A two-electron ZnO quantum dot in a magnetic field

Two electrons move in a continuous plane with ħω₀ = 2 meV of parabolic confinement and a perpendicular field of 3 T. ZnO is modelled by one band with m* = 0.3, dielectric constant 8.5 and |g*| = 2, taking 1 hartree = 27211.4 meV and μ_B = 0.057884 meV/T as exact. Is the ground state a singlet or a triplet?

Bounds on ε, on energies and on the fields at which levels change order are rounded outwards (lower ones down, upper ones up). Percentages come from the printed bounds.

In meV, ½ħω_c = 0.057884 × 3/0.3 = 0.578840, ħω = √(2² + 0.578840²) = 2.08208, and the effective hartree is 27211.4 × 0.3/8.5² = 112.989. So the relative motion is p² + r²/4 + λ/r with λ = √(112.989/2.08208) = 7.36664. If λ/r raises its lowest level of angular momentum m by ε, the energy is 2.08208(2 + m + ε) − 0.578840m, less 2 × 0.057884 × 3 = 0.34730 for the triplets of odd m. Only m ≥ 0 can win.

In the free state, Bazley gives ε ≥ min(λ/⟨r⟩, 2), and first order ε ≤ λ⟨r⟩/(2m + 1). The tangent 1/r ≥ 3/2a − r²/2a³ leaves an oscillator.
m | ⟨r⟩ | Bazley | a | tangent | first order
0 | √(π/2) | 2.000 | 2.5 | 4.4200 + 1(√0.0571 − 1), so 3.658 | 9.233
1 | (3/2)√(π/2) | 2.000 | 2.7 | 4.0926 + 2(√0.2515 − 1), so 3.095 | 4.617
2 | (15/8)√(π/2) | 2.000 | 3 | 3.6833 + 3(√0.4543 − 1), so 2.705 | 3.463

Now let f be that state times n powers of r. Rayleigh–Ritz gives upper bounds, and the inner projection λ/r ≥ λ|g⟩⟨g|r|g⟩⁻¹⟨g|, on the functions g = (free Hamiltonian − energy)f, gives lower ones.
m | at λ = 0 | simple bounds | n = 8
0 | 4.164 | [11.780, 23.389] | [13.24730, 13.24731]
1 | 5.320 | [11.764, 14.934] | [12.69350, 12.69351]
2 | 7.171 | [12.802, 14.381] | [13.42096, 13.42097]
The tangent at a = 3.3 puts m = 3 above 13.367 even with the Zeeman term, and rises by about 1.0 for each further m. So the ground state is the m = 1 triplet, with the m = 0 singlet 0.55379 to 0.55381 meV higher. Of the listed m, the simple bounds would leave m = 0, 1 and 2 open.

The first five m have these energies at other fields, where a higher m may lie lower.
B (T) | ħω | λ | m = 0 | m = 1 | m = 2 | m = 3 | m = 4
0 | √(4 + 0²) = 2.000 | 7.516 | [12.847, 12.848] | [13.199, 13.200] | [14.111, 14.112] | [15.365, 15.366] | [16.824, 16.825]
0.75 | √(4 + 0.144710²) = 2.00523 | 7.506 | [12.872, 12.873] | [12.995, 12.996] | [13.851, 13.852] | [14.877, 14.878] | [16.283, 16.284]
1.5 | √(4 + 0.2894²) = 2.021 | 7.477 | [12.948, 12.949] | [12.843, 12.844] | [13.651, 13.652] | [14.457, 14.458] | [15.818, 15.819]
4.5 | √(4 + 0.8683²) = 2.180 | 7.199 | [13.722, 13.723] | [12.729, 12.730] | [13.398, 13.399] | [13.397, 13.398] | [14.658, 14.659]
6 | √(4 + 1.158²) = 2.311 | 6.992 | [14.346, 14.347] | [12.922, 12.923] | [13.552, 13.553] | [13.187, 13.188] | [14.442, 14.443]
9 | √(4 + 1.737²) = 2.649 | 6.531 | [15.928, 15.929] | [13.665, 13.666] | [14.267, 14.268] | [13.233, 13.234] | [14.541, 14.542]

These selected pairs of levels provably change order:
m | n | between (T) | width/upper end | time
0 and 1 | 2 | not resolved | – | –
0 and 1 | 3 | 0.75 and 3.58 | 79% | 0.45 s
0 and 1 | 4 | 1.142 and 1.163 | 1.8% | 0.31 s
0 and 1 | 6 | 1.15194 and 1.15195 | 0.00087% | 0.21 s
1 and 3 | 8 | 7.07308 and 7.07309 | 0.00014% | 0.26 s